Replacing the long-range repulsion in a C₁₂H₁₂ hydrocarbon with one hexagon by a short-range lower bound

The molecule is C₁₂H₁₂, with the SMILES C=CC(=C)C=C1C=CC=CC1=C. Its 12 carbons, numbered in that order, have one π orbital each, and the 12 bonds are 1–2–3–4, 5–6–…–12, 3–5 and 6–11. The Hamiltonian is H = −t Σ hᵢⱼ + U Σ nᵢ↑nᵢ↓ + Σ Vᵢⱼ(nᵢ − 1)(nⱼ − 1), where hᵢⱼ = Σσ (c†ᵢσ cⱼσ + h.c.) hops along a bond. Here t = 2.4 eV and U = 8 eV. The geometry is idealized as flat, with bonds of 1.4 Å, regular rings, radial bonds from the rings and 120° angles in the chains; 1–2–3–5, 2–3–5–6 and 3–5–6–11 are trans. The last sum has each pair of atoms once. At r Å apart, Vᵢⱼ is the screened form U/(2√(1 + 0.6117r²)) rounded to 0.01 eV, which at the shortest distances gives 2.70 eV at 1.40 Å, 1.87 eV at 2.42 Å and 1.66 eV at 2.80 Å.

E₀ is the lowest energy of this finite Pariser–Parr–Pople model with 12 π electrons. How much of the repulsion can a short-range model keep, while staying below it as an operator?

Bounds are rounded outwards (lower ones down, upper ones up), and the uniform repulsion W is rounded down. Errors come from the printed numbers.

Up to one-body terms the repulsion is ½Σᵢⱼ Vᵢⱼnᵢnⱼ, with Vᵢᵢ = U. Some of its rows are:
atom 1: 8.00, 2.70, 1.87, 1.66, 1.31, 1.02, 0.98, 0.78, 0.68, 0.69, 0.82, 0.78
atom 2: 2.70, 8.00, 2.70, 1.87, 1.87, 1.31, 1.16, 0.89, 0.78, 0.82, 1.02, 0.98
atom 3: 1.87, 2.70, 8.00, 2.70, 2.70, 1.87, 1.66, 1.16, 0.98, 1.02, 1.31, 1.16
atom 4: 1.66, 1.87, 2.70, 8.00, 1.87, 1.66, 1.87, 1.31, 1.02, 0.98, 1.16, 0.98
atom 5: 1.31, 1.87, 2.70, 1.87, 8.00, 2.70, 1.87, 1.31, 1.16, 1.31, 1.87, 1.66
atom 6: 1.02, 1.31, 1.87, 1.66, 2.70, 8.00, 2.70, 1.87, 1.66, 1.87, 2.70, 1.87

Put xᵢ = nᵢ − 1, so that Σxᵢ = 0; all eigenvalues below are on such neutral vectors. If V − W is positive semidefinite on them, dropping ½x·(V − W)x can only lower the energy. This is Onsager's argument, and it leaves the repulsion W and a one-body potential. The simpler model's ground state, tried in the full H, also gives an upper bound. A uniform on-site W can be as large as V's least eigenvalue, 4.599 eV, whose charge pattern is (0.03, −0.08, 0.22, −0.05, −0.30, 0.54, −0.33, 0.25, −0.24, 0.28, −0.48, 0.16). With W = 4.59 eV, the dropped term's mean in H's numerical ground state is spread over V's eigenvectors as follows.

eigenvalue v | ⟨x²⟩ along it | ½(v − 4.59)⟨x²⟩
4.599 | 0.5951 | 0.003
4.737 | 0.5390 | 0.040
4.920 | 0.5043 | 0.083
4.979 | 0.4807 | 0.093
5.287 | 0.4430 | 0.154
5.741 | 0.3690 | 0.212
6.104 | 0.2671 | 0.202
6.332 | 0.1800 | 0.157
7.765 | 0.1329 | 0.211
8.232 | 0.1427 | 0.260
11.537 | 0.0430 | 0.149

A small semidefinite program then chooses, for each of three ranges, a W that is positive semidefinite on neutral vectors and makes that mean nearly least, and V − W ⪰ 0 is checked exactly after rounding. The longest-ranged W is not shown. The table has each entry where some W isn't 0.

atom or pair | V | W on-site | W up to one bond
1 | 8.00 | 5.43 | 6.10
2 | 8.00 | 4.68 | 5.70
3 | 8.00 | 4.19 | 5.36
4 | 8.00 | 5.39 | 5.77
5 | 8.00 | 4.87 | 5.39
6 | 8.00 | 4.48 | 5.51
7 | 8.00 | 4.60 | 5.26
8 | 8.00 | 4.89 | 5.74
9 | 8.00 | 4.35 | 6.10
10 | 8.00 | 5.19 | 5.62
11 | 8.00 | 4.01 | 5.30
12 | 8.00 | 5.93 | 5.79
1–2 | 2.70 | 0 | 0.75
2–3 | 2.70 | 0 | 0.46
3–4 | 2.70 | 0 | 0.48
3–5 | 2.70 | 0 | 0.40
5–6 | 2.70 | 0 | 0.47
6–7 | 2.70 | 0 | 0.49
6–11 | 2.70 | 0 | 0.49
7–8 | 2.70 | 0 | 0.48
8–9 | 2.70 | 0 | 0.81
9–10 | 2.70 | 0 | 0.76
10–11 | 2.70 | 0 | 0.46
11–12 | 2.70 | 0 | 0.38

Each interacting model's energy is certified by Barta's inequality in Lieb's cone of spin-reflection-positive states, in about 14 s. The best determinant found, which breaks spin symmetry with |n↑ − n↓| up to 0.74, gives −20.473 eV, which is 2.204 eV above the last row's upper bound. Errors are measured from that bound, as shares of this correlation energy.

W | largest eigenvalue of V − W | dropped term's mean in H's state | Σ⟨nᵢ↑nᵢ↓⟩ in the simpler model | E₀ ≥ | E₀ ≤ | lower bound's error
none (Hartree) | 11.54 | 10.049 | 3.00 | −35.864 | −19.331 | 598%
uniform on-site | 6.95 | 1.564 | 2.03 | −24.367 | −22.536 | 77%
on-site | 6.76 | 1.246 | 1.97 | −24.014 | −22.576 | 61%
up to one bond | 4.82 | 0.561 | 1.91 | −23.262 | −22.652 | 27%
up to two bonds | 3.47 | 0.289 | 1.88 | −22.975 | −22.667 | 14%
all of V | 0.00 | 0.000 | 1.85 | −22.678 | −22.677 | –

Cutting V off in the fluctuations x, while keeping the one-body potential, isn't safe. Taking U alone or U and the bonds' Vᵢⱼ as W leaves least eigenvalues of −3.40 and −4.23 eV in V − W, and gives energies of about −18.526 and −22.479 eV, both above E₀.